The fifth electron miniband of an InGaAs-based superlattice with ten layers in 25 nm

At zero in-plane momentum, an electron's envelope u(z) has H = −(d/dz) p (d/dz) + V, with p = (38.1/m) meV nm² for a relative mass m. These model layers repeat without end:

layer | material | d (nm) | V (meV) | m
1 | In0.52Al0.48As | 1.5 | 520 | 0.075
2 | In0.53Ga0.47As | 3 | 0 | 0.043
3 | In0.52Al0.48As | 2.5 | 520 | 0.075
4 | In0.53Ga0.47As | 2.5 | 0 | 0.043
5 | In0.52Al0.48As | 2 | 520 | 0.075
6 | In0.53Ga0.47As | 3.5 | 0 | 0.043
7 | In0.52Al0.48As | 1.5 | 520 | 0.075
8 | In0.53Ga0.47As | 2.5 | 0 | 0.043
9 | In0.52Al0.48As | 2 | 520 | 0.075
10 | In0.53Ga0.47As | 4 | 0 | 0.043

Enclose miniband 5 for all Bloch vectors, in meV.

All bounds are rounded outwards (lower ones down, upper ones up). Widths, gaps and percentages come from the printed bounds.

A free (Neumann) cut lets u jump, so it can only lower the levels. A hard (Dirichlet) one forces u = 0, and can only raise them. Neither leaves any dependence on the Bloch vector. Cutting all ten interfaces leaves boxes with levels V + p(jπ/d)², from j = 0 if free and j = 1 if hard. Here p ≈ 508.00, 886.05, 508.00, 886.05, 508.00, 886.05, 508.00, 886.05, 508.00, 886.05 and pπ²/d² ≈ 2228.3, 971.66, 802.20, 1399.2, 1253.4, 713.87, 2228.3, 1399.2, 1253.4, 546.56. Rounded outwards, the free levels start 0, 0, 0, 0, 0, 520 and the hard ones 547, 714, 972, 1323, 1400, 1400.

Cutting through the middles of layers 1, 3, 5, 7 and 9 leaves five wells.

between layers | lowest free levels ≥ | lowest hard levels ≤
1 and 3 | 161.9, 690.3 | 295.2, 1271.7
3 and 5 | 200.5, 766.5 | 333.3, 1451.7
5 and 7 | 134.8, 612.7 | 258.3, 1109.2
7 and 9 | 180.2, 828.3 | 383.1, 1693.3
9 and 1 | 118.5, 534.0 | 218.0, 925.8

Sorted, these put miniband 5 in [200.5, 383.1] and miniband 6 above 534.0, which proves a gap between them.

Each level is certified by a count. A layer's solution with end values u and w gives ⟨H − E⟩ = a(u² + w²) − 2buw, where q = √(|E − V|/p), a = pq cot qd and b = pq/sin qd (hyperbolic if E < V). Adding these forms gives an exact Schur complement, a cyclic matrix in which neighbouring interfaces couple by −b (the last by +b if u is antiperiodic). So the levels below E number Σ ⌊qd/π⌋, over layers with E > V, plus that matrix's negative pivots (Wittrick–Williams).

By Floquet theory the bottom of miniband 5 is the fifth periodic level. At E = 297, with p and q unrounded in the later columns:

layer | E − V | q | qd | a | b
1 | −223 | 0.6626 | 0.994 | 443.453 | 288.733
2 | 297 | 0.5790 | 1.737 | −85.994 | 520.145
3 | −223 | 0.6626 | 1.656 | 362.016 | 133.311
4 | 297 | 0.5790 | 1.447 | 63.622 | 516.917
5 | −223 | 0.6626 | 1.325 | 387.740 | 192.505
6 | 297 | 0.5790 | 2.026 | −251.335 | 571.249
7 | −223 | 0.6626 | 0.994 | 443.453 | 288.733
8 | 297 | 0.5790 | 1.447 | 63.622 | 516.917
9 | −223 | 0.6626 | 1.325 | 387.740 | 192.505
10 | 297 | 0.5790 | 2.316 | −473.177 | 697.891

From the interface before layer 1, the diagonal is −29.724, 357.459, 276.022, 425.638, 451.362, 136.405, 192.118, 507.075, 451.362, −85.437 and the corner entry −697.891. These rounded entries have pivots −29.7, 3162, 190, 332, −353, 241, −1159, 579, −10.1, 26.1, of the same signs as the exact ones, so the count is 0 + 4 = 4 and the bottom is above 297.

The top of miniband 5 is the fifth antiperiodic level. At E = 306.7:

layer | E − V | q | qd | a | b
1 | −213.3 | 0.6480 | 0.972 | 439.152 | 290.685
2 | 306.7 | 0.5883 | 1.765 | −102.541 | 531.286
3 | −213.3 | 0.6480 | 1.620 | 356.012 | 135.604
4 | 306.7 | 0.5883 | 1.471 | 52.275 | 523.911
5 | −213.3 | 0.6480 | 1.296 | 382.459 | 194.727
6 | 306.7 | 0.5883 | 2.059 | −276.980 | 590.312
7 | −213.3 | 0.6480 | 0.972 | 439.152 | 290.685
8 | 306.7 | 0.5883 | 1.471 | 52.275 | 523.911
9 | −213.3 | 0.6480 | 1.296 | 382.459 | 194.727
10 | 306.7 | 0.5883 | 2.353 | −518.351 | 735.145

From the interface before layer 1, the diagonal is −79.199, 336.611, 253.471, 408.287, 434.734, 105.479, 162.172, 491.427, 434.734, −135.892 and the corner entry 735.145. These rounded entries have pivots −79.2, 1404, 52.4, 57.1, −4374, 114, −2891, 521, −92.4, −18.0, of the same signs as the exact ones, so the count is 0 + 5 = 5 and the top is below 306.7.

Bisecting on the same count gives the levels for each choice of cut:

cut at | bottom ≥ | top ≤ | excess over the last row's width | time
every interface | 0 | 1400 | 1.4×10⁴% | –
every barrier | 200.5 | 383.1 | 1788% | 1.6 s
middle of layer 1 only | 296.5 | 307.6 | 15% | 0.3 s on average
middle of layer 2 only | 274 | 624 | 3519% | –
middle of layer 3 only | 294.6 | 311.0 | 70% | –
middle of layer 4 only | 279 | 638 | 3613% | –
middle of layer 5 only | 284.4 | 309.7 | 162% | –
middle of layer 6 only | 289 | 638 | 3509% | –
middle of layer 7 only | 276.2 | 329.0 | 446% | –
middle of layer 8 only | 281 | 628 | 3488% | –
middle of layer 9 only | 285.9 | 328.4 | 340% | –
middle of layer 10 only | 275 | 639 | 3664% | –
no cut | 297.01 | 306.68 | – | 0.3 s

The free cut in layer 7 loses about 21 at the bottom. Adding γu² just after it and subtracting γu² just before it changes nothing in the uncut crystal, but makes the bound 286.03 at γ = 770, 296.99 at γ = 1500 and 292.29 at γ = 3100 meV nm. These γ are chosen from the uncut crystal's edge state, as about half, once and twice its p(du/dz)/u ≈ 1533 there.

With no cut, the bottom is also at most 297.02 and the top at least 306.67, so the width lies in [9.65, 9.67]. Miniband 4 ends in [274.21, 274.22], so the gap below lies in [22.79, 22.81]. Miniband 6 starts in [638.36, 638.37], so the gap above lies in [331.68, 331.70].